The Neumann gap of a hexomino

· A ·
B C D
E F ·

With ∂ψ/∂n = 0 on the boundary of these 6 unit squares, the continuum −∇² has λ₁ = 0. Bound λ₂. Where is its eigenfunction steepest?

Bounds are rounded outwards (lower ones down, upper ones up). Widths come from the printed bounds.

Let m be the mean of ψ on a square. Over adjacent pairs, Σ(m − m′)² ≤ ∫|∇ψ|², and the variance within the squares is at most ∫|∇ψ|²/π². Adding the variances between and within them gives 1/λ₂ ≤ 1/a + 1/π², where a is the gap of the squares' graph Laplacian.

Dropping EF leaves a tree. Join every pair of squares by its path. By Cauchy–Schwarz, 6/a is at most the largest total length of the paths through one link.

link | smaller side | sizes | each side's summed distances to it | total length
BC | BE | 2, 4 | 1, 3 | 2×4 + 4×1 + 2×3 = 18
BE | E | 1, 5 | 0, 7 | 5 + 7 = 12
AC | A | 1, 5 | 0, 5 | 5 + 5 = 10
CD | D | 1, 5 | 0, 5 | 5 + 5 = 10
CF | F | 1, 5 | 0, 5 | 5 + 5 = 10

So a ≥ 1/3 and λ₂ ≥ 0.322. The full Laplacian has the diagonal (1, 2, 4, 1, 2, 2). With 0.763 taken off it, the pivots are 0.237, 1.24, −1.79, 0.795, 0.537, 0.0093. Only C's is negative, so a > 0.763 and λ₂ ≥ 0.708. From above, try a bilinear ψ with these corner values:

  · −19 −17   ·
 11  −4 −14 −17
 14   9  −4 −19
 19  14  11   ·

Summed from A to F, ∫|∇ψ|² = (726 + 1084 + 1596 + 726 + 300 + 1084)/6 = 2758/3, ∫ψ² = (6888 + 2542 + 1176 + 6888 + 7206 + 2542)/36 = 13621/18 and ∫ψ = −5/4. Without its mean, ψ gives λ₂ ≤ 1.22. On triangles of diameter h, Crouzeix–Raviart elements with Liu's correction, and conforming linear ones, give these lower and upper bounds:

h | edges | lower | upper | width/upper | time
1 | 42 | 0.82 | 1.22 | 33% | 5 ms
1/2 | 156 | 0.93 | 1.08 | 14% | 8 ms
1/4 | 600 | 0.973 | 1.024 | 5.0% | 20 ms
1/8 | 2352 | 0.988 | 1.008 | 2.0% | 70 ms (also bounding λ₃ to λ₆)

As the last mesh also gives λ₃ ≥ 1.49, the level is simple. An accurate trial state spends these percentages of its kinetic energy in each square, uncertified (rounding makes the sum 101%):

 · 12  ·
17 37 12
 6 17  ·

B, C and F take 71% of it, on 50% of the area.